Ising model on the edge-decorated honeycomb lattice, with J₁, J₃, J₄ and J₅

The infinite edge-decorated honeycomb lattice has sites (2,0), (0,2) of type A and (3,0), (1,1), (0,3) of type B, repeated with periods (2,2) and (−2,4), with metric R² = x² + xy + y². Each site has a spin σ = ±1, and H = Σ J σᵢσⱼ, counting each pair once, with couplings labelled by symmetry class.

class | R² | example | pairs per site
1 | 1 | (2,0) to (1,1), A–B | 6/5
3 | 4 | (2,0) to (0,2), A–A | 3/5
4 | 7 | (0,2) to (3,0), A–B | 12/5
5 | 9 | (3,0) to (0,3), B–B | 6/5

Bound the ground-state energy per site, E₀, for (J₁, J₃, J₄, J₅) = (−5, −2, 1, 1), (3, 1, −1, 1), (−3, −1, 1, 1) and (−5, 2, 4, −3).

With spatial averages C = ⟨σᵢσⱼ⟩, the energy per site is E = (6/5)J₁C₁ + (3/5)J₃C₃ + (12/5)J₄C₄ + (6/5)J₅C₅. An inequality that holds in every state of a small cluster can be averaged over all the cluster's symmetry images. That makes it a linear constraint on these moments in any configuration, periodic or not. Below, a, b, c, … are the values on a cluster's sites, in order, and brackets give the classes of their pairs. Each step adds a constraint that the last optimum violates, and minimizes E again. The steps were picked from a wider search, with the final certificate known.

For (−5, −2, 1, 1), E = −6C₁ − (6/5)C₃ + (12/5)C₄ + (6/5)C₅. Term by term, E ≥ −54/5 at the moments (C₁, C₃, C₄, C₅) = (1, 1, −1, −1).
On the triangle a (2,0), b (3,0), c (0,2) [ab in class 1; ac in 3; bc in 4], ⟨(b+c−a)²⟩ = 3 − 2C₁ − 2C₃ + 2C₄ ≥ 1, as the sum is odd, so L₁ = 1 − C₁ − C₃ + C₄ ≥ 0. It was −2 at the last optimum; now linear programming gives E ≥ −42/5 at (1, −1, −1, −1).
On the straight row a (2,0), b (1,1), c (0,2) [ab, bc in 1; ac in 3], (a−b+c)² ≥ 1 gives L₂ = 1 − 2C₁ + C₃ ≥ 0. It was −2; now E ≥ −6 at (1, 1, 1, −1).
On (1,−2), (−2,1), (1,1) [all pairs in class 5], (a+b+c)² ≥ 1 gives L₃ = 1 + 3C₅ ≥ 0. It was −2; now E ≥ −26/5 at (1, 1, 1, −1/3).
On (2,0), (3,0), (0,3) [ab in 1; ac in 4; bc in 5], (b+c−a)² ≥ 1 gives L₄ = 1 − C₁ − C₄ + C₅ ≥ 0. It was −4/3; now E ≥ −24/5 at (2/3, 1/3, 0, −1/3).
The certificate is E + 24/5 = (27/10)L₁ + (3/2)L₂ + (3/10)L₃ + (3/10)L₄, in which no term is negative. From above, a search of periodic cells suggests σ = −1 only where x − y ≡ 0, 8, 9, 10 mod 12 (10-site cell). Per cell 2 of 12, 2 of 6, 12 of 24 and 8 of 12 pairs are antiparallel, which matches the optimum, so E₀ = −24/5.
Relative to the ordering energy (a uniformly random configuration’s energy minus this one’s), 24/5, the gap went 125%, 75%, 25%, 8.3%, 0, and dropping one constraint reopens it to 108% (L₁), 58% (L₂), 13% (L₃) or 8.3% (L₄). For general couplings the multipliers are (6J₄ − 3J₁ − 3J₃)/10 on L₁, (3J₃ + 6J₄ − 3J₁)/10 on L₂, (J₁ + J₃ + 6J₄ + 4J₅)/10 on L₃ and (−3J₁ − 3J₃ − 18J₄)/10 on L₄. Varying J₃ alone, the proof holds for −5 ≤ J₃ ≤ −1. Below −5 the structure is beaten by σ = +1 everywhere, with moments (1, 1, 1, 1). Above −1 it is beaten by σ = +1 only where 4x − y ≡ 0, 3, 4, 8, 9, 12 mod 24 (20-site cell), with moments (1/2, 0, −1/2, −1/3).

For (3, 1, −1, 1), E = (18/5)C₁ + (3/5)C₃ − (12/5)C₄ + (6/5)C₅. With L₁ to L₄, E ≥ −7 at (−1, −1, 1, −1/3).
On the sites of L₂, (a+b+c)² ≥ 1 gives L₅ = 1 + 2C₁ + C₃ ≥ 0. It was −2; now E ≥ −29/5 at (−1, 1, 1, −1/3).
On the sites of L₁, (a+b−c)² ≥ 1 gives L₆ = 1 + C₁ − C₃ − C₄ ≥ 0. It was −2; now E ≥ −21/5 at (−1/3, −1/3, 1, −1/3).
On a (0,2), b (2,−1), c (4,0), d (1,1) [da in 1; ab, bc, cd in 4], one of a = b, b = c, c = d, d ≠ a must fail. Their failure rates obey 3(1 − C₄)/2 + (1 + C₁)/2 ≥ 1, or L₇ = 2 + C₁ − 3C₄ ≥ 0. It was −4/3; now E ≥ −17/5 at (−1/2, 0, 1/2, −1/3).
The certificate is E + 17/5 = (2/5)L₃ + (6/5)L₅ + (3/5)L₆ + (3/5)L₇. Take σ = +1 only where 4x − y ≡ 0, 2, 9, 12, 15, 22 mod 24 (20-site cell). Per cell 18 of 24, 6 of 12, 12 of 48 and 16 of 24 pairs are antiparallel, which matches the optimum, so E₀ = −17/5.
Relative to the ordering energy, 17/5, the gap went 106%, 71%, 24%, 0, and dropping one constraint reopens it to 24% (L₃), 59% (L₅), 24% (L₆) or 24% (L₇). The simpler choice of σ = −1 only where x − y ≡ 0, 4, 5 mod 9 (15-site cell) has moments (−1/3, −1/3, 5/9, −1/3), so the certificate's nonzero term is L₆ = 4/9, and it lies (3/5)·(4/9) = 4/15 above the lower bound.

For (−3, −1, 1, 1), E = −(18/5)C₁ − (3/5)C₃ + (12/5)C₄ + (6/5)C₅. With L₁ to L₇, E ≥ −19/5 at (1/3, −1/3, −1, −1/3).
On a (0,2), b (1,1), c (4,0), d (2,−1) [ab in 1; bc, cd, da in 4], one of a = b, b ≠ c, c ≠ d, d ≠ a must fail. Their failure rates obey (1 − C₁)/2 + 3(1 + C₄)/2 ≥ 1, or L₈ = 2 − C₁ + 3C₄ ≥ 0. It was −4/3; now E ≥ −17/5 at (1/2, 0, −1/2, −1/3).
The certificate is E + 17/5 = (3/2)L₁ + (9/10)L₂ + (2/5)L₃ + (3/10)L₈. Take σ = +1 only where 4x − y ≡ 0, 3, 4, 8, 9, 12 mod 24 (20-site cell). Per cell 6 of 24, 6 of 12, 36 of 48 and 16 of 24 pairs are antiparallel, which matches the optimum, so E₀ = −17/5.
Relative to the ordering energy, 17/5, the gap went 12%, 0, and dropping one constraint reopens it to 59% (L₁), 35% (L₂), 24% (L₃) or 12% (L₈). As C₄ = −1/2 − (1/8)L₁ − (1/8)L₂ + (3/8)L₈, any configuration within ε of E₀ has −1/2 − (5/36)ε ≤ C₄ ≤ −1/2 + (5/4)ε.

For (−5, 2, 4, −3), E = −6C₁ + (6/5)C₃ + (48/5)C₄ − (18/5)C₅. With L₁ to L₈, E ≥ −57/5 at (1/2, 0, −1/2, 1).
On the sites of L₄, (a−b+c)² ≥ 1 gives L₉ = 1 − C₁ + C₄ − C₅ ≥ 0. It was −1; now E ≥ −44/5 at (0, −1, −2/3, 1/3).
On the sites of L₁, (a+b+c)² ≥ 1 gives L₁₀ = 1 + C₁ + C₃ + C₄ ≥ 0. It was −2/3; now E ≥ −42/5 at (1/5, −3/5, −3/5, 1/5).
On a (5,−4), b (3,−3), c (6,−3), d (1,−2), e (2,−2), f (−1,−1), g (2,−1), k (5,−1), l (2,0), m (3,0), o (4,0), p (−2,1), r (1,1), s (4,1), t (−1,2), u (0,2), v (0,3), w (3,3), β (1,4), add these lines, whose means follow the arrows:
  −4(gl + lm + lr) − 16(eg + mo + ru) → −60C₁
  4(el + lo + lu) → 12C₃
  15(em + er + go + gu + mu + or) + 6(bl + dl + kl + ls + lt + lv) + 3(ae + co + ef + ow + pu + uβ) → 144C₄
  −3(ag + bm + cm + dr + fg + gk + gt + mv + mw + pr + rs + rβ) → −36C₅
  6(bd + ks + tv) − 6(gm + gr + mr) → 0, in a further class 2, with R² = 3
  3(am + cg + fr + gp + mβ + rw) − 6(bk + dt + sv) → 0, in a further class 6″, with R² = 12
  3(bo + du + ek + et + ov + su) − 3(ao + ce + ep + fu + oβ + uw) → 0, in a further class 7, with R² = 13
Over 2¹⁹ states the least sum is −108, so L₁₁ = 9 − 5C₁ + C₃ + 12C₄ − 3C₅ ≥ 0. It was −2/5; now E ≥ −122/15 at (1/3, −1/3, −5/9, 1/9).
The certificate is E + 122/15 = (8/15)L₂ + (8/5)L₉ + (2/3)L₁₁. Take σ = +1 only at (2,−7), (4,−4), (0,−2), (−1,−1), (−2,0), (2,0), (3,0), (4,0), (8,0), (1,1), (4,1), (−7,2), (0,2), (4,2), (0,3), (3,3), (−4,4), (0,4), (1,4), (2,4), (0,8), with periods (6,6), (−6,12) (45-site cell). Per cell 18 of 54, 18 of 27, 84 of 108 and 24 of 54 pairs are antiparallel, which matches the optimum, so E₀ = −122/15.
Relative to the ordering energy, 122/15, the gap went 40%, 8.2%, 3.3%, 0, and dropping one constraint reopens it to 13% (L₂), 17% (L₉) or 3.3% (L₁₁). For general couplings the multipliers are (3J₃ + 4J₅ − 6J₁ − 4J₄)/15 on L₂, (6J₅ − 6J₁ − 6J₃)/5 on L₈, (−6J₁ − 6J₃ − 4J₄ − 2J₅)/5 on L₉ and (6J₁ + 6J₃ + 4J₄ − 4J₅)/15 on L₁₁. Varying J₅ alone, the proof holds for −3 ≤ J₅ ≤ −1/2. Above −1/2 the structure is beaten by σ = +1 only at (0,−2), (1,−2), (1,1), (4,1), (−1,2), (0,2), (0,3), (3,3), with periods (4,4), (−4,8) (20-site cell), with moments (1/2, 0, −1/2, 0).

The searches whose results were kept took 1 s.